The third gap of the optical superlattice −2.5 cos 2x − cos 6x + 3 cos 8x

An atom on the infinite line has H = −d²/dx² + V with V = −2.5 cos 2x − cos 6x + 3 cos 8x, of period π, in recoil units. Bound the gap between bands 3 and 4.

Bounds are rounded outwards (lower ones down, upper ones up). Percentages, and bounds on the gap for this V, come from the printed numbers.

V is even, so by Floquet theory gap n lies between the levels aₙ and bₙ that grow out of cos nx and sin nx. Here they are a₃ and b₃, of antiperiod π. Subdividing the period proves V ≥ v = −4.24, against −6.5 from the amplitudes alone.

a₃ is the second level among cos x, cos 3x, cos 5x, …, where
V cos x = −1.25 cos x − 1.25 cos 3x − 0.5 cos 5x + cos 7x + 1.5 cos 9x
V cos 3x = −1.25 cos x − 0.5 cos 3x + 0.25 cos 5x − 0.5 cos 9x + 1.5 cos 11x
V cos 5x = −0.5 cos x + 0.25 cos 3x − 1.25 cos 7x − 0.5 cos 11x + 1.5 cos 13x
Twice the mean of f(H − E)g, for f and g up to cos 5x, is the matrix

  [−0.25 − E, −1.25, −0.5]
  [−1.25, 8.5 − E, 0.25]
  [−0.5, 0.25, 25 − E]

At E = 8.669 its pivots in Gaussian elimination (exact in sign) are −8.92, 0.00619 and −0.197. As two are negative, min–max gives a₃ < 8.669. On the omitted waves H − E ≥ q² + v − E, where q ≥ 7 is the wave number. So the Schur complement is at least the matrix minus Σ uuᵀ/(q² + v − E), with u each wave's column of couplings. For the lower bound take E = 8.64:

omitted | u | denominator
cos 7x | (1, 0, −1.25) | 49 − 4.24 − 8.64 = 36.12
cos 9x | (1.5, −0.5, 0) | 81 − 4.24 − 8.64 = 68.12
cos 11x | (0, 1.5, −0.5) | 121 − 4.24 − 8.64 = 108.12
cos 13x | (0, 0, 1.5) | 169 − 4.24 − 8.64 = 156.12

The entries that change are
(1, 1): −8.89 − 1/36.12 − 2.25/68.12 ≈ −8.95072
(1, 2): −1.25 + 0.75/68.12 ≈ −1.23899
(1, 3): −0.5 + 1.25/36.12 ≈ −0.46539
(2, 2): −0.14 − 0.25/68.12 − 2.25/108.12 ≈ −0.16448
(2, 3): 0.25 + 0.75/108.12 ≈ 0.25694
(3, 3): 16.36 − 1.5625/36.12 − 0.25/108.12 − 2.25/156.12 ≈ 16.30002

The pivots become −8.95, 0.00703 and 1.62. As only one is negative, a₃ ≥ 8.64.

b₃ is the second level among sin x, sin 3x, sin 5x, …, where
V sin x = 1.25 sin x − 1.25 sin 3x + 0.5 sin 5x − 2 sin 7x + 1.5 sin 9x
V sin 3x = −1.25 sin x + 0.5 sin 3x − 2.75 sin 5x − 0.5 sin 9x + 1.5 sin 11x
V sin 5x = 0.5 sin x − 2.75 sin 3x − 1.25 sin 7x − 0.5 sin 11x + 1.5 sin 13x
Up to sin 5x the matrix is

  [2.25 − E, −1.25, 0.5]
  [−1.25, 9.5 − E, −2.75]
  [0.5, −2.75, 25 − E]

At E = 9.215 its pivots are −6.97, 0.509 and −0.0117. As two are negative, b₃ < 9.215. For the lower bound take E = 9.188:

omitted | u | denominator
sin 7x | (−2, 0, −1.25) | 49 − 4.24 − 9.188 = 35.572
sin 9x | (1.5, −0.5, 0) | 81 − 4.24 − 9.188 = 67.572
sin 11x | (0, 1.5, −0.5) | 121 − 4.24 − 9.188 = 107.572
sin 13x | (0, 0, 1.5) | 169 − 4.24 − 9.188 = 155.572

The entries that change are
(1, 1): −6.938 − 4/35.572 − 2.25/67.572 ≈ −7.083746
(1, 2): −1.25 + 0.75/67.572 ≈ −1.238901
(1, 3): 0.5 − 2.5/35.572 ≈ 0.429720
(2, 2): 0.312 − 0.25/67.572 − 2.25/107.572 ≈ 0.287384
(2, 3): −2.75 + 0.75/107.572 ≈ −2.743028
(3, 3): 15.812 − 1.5625/35.572 − 0.25/107.572 − 2.25/155.572 ≈ 15.751288

The pivots become −7.08, 0.504 and 0.0210. As only one is negative, b₃ ≥ 9.188.

So 0.519 ≤ b₃ − a₃ ≤ 0.575. With other numbers of waves in each sector:

waves | a₃ | b₃ | uncertainty/gap | time
2 | [8.638, 8.676] | [9.01, 9.71] | 135% | 2 ms
3 | [8.640, 8.669] | [9.188, 9.215] | 10% | 2 ms
4 | [8.640, 8.669] | [9.188, 9.215] | 10% | 2 ms
5 | [8.641, 8.662] | [9.189, 9.208] | 7.3% | 2 ms
6 | [8.6421719, 8.6421760] | [9.19009, 9.19059] | 0.092% | 2 ms
7 | [8.6421720, 8.6421748] | [9.1901040, 9.1901067] | 0.0010% | 2 ms

The gap therefore lies in [0.5479292, 0.5479347]. Against b₃ ≈ 9.19010, the upper bound from three waves, 9.21465, is 0.02455 too high and the lower one, 9.18863, is 0.00147 too low. Using the smallest denominator throughout would leave it 0.04522 too low. Aronszajn's projection of V − v on the same waves leaves it 0.00129 too low.

Perturbatively, a₃ − b₃ is about twice the amplitude for scattering from wave number −3 to 3. Keeping only forward steps:
−3 → −1 → 1 → 3: (−1.25)×(−1.25)×(−1.25)/(8×8) ≈ −0.0305
−3 → 3: −0.5
Twice their sum is about −1.06, which is 1.93 times the true value.

Changing one amplitude:

amplitude of cos 8x | a₃ − b₃
−3 | [−1.46, −1.45]
0 | [−1.01, −1.00]
1.5 | [−0.775, −0.774]
3 | [−0.548, −0.547]
6 | [−0.126, −0.125]
9 | [0.232, 0.233]

The change of sign proves that gap 3 closes for some amplitude between 6 and 9.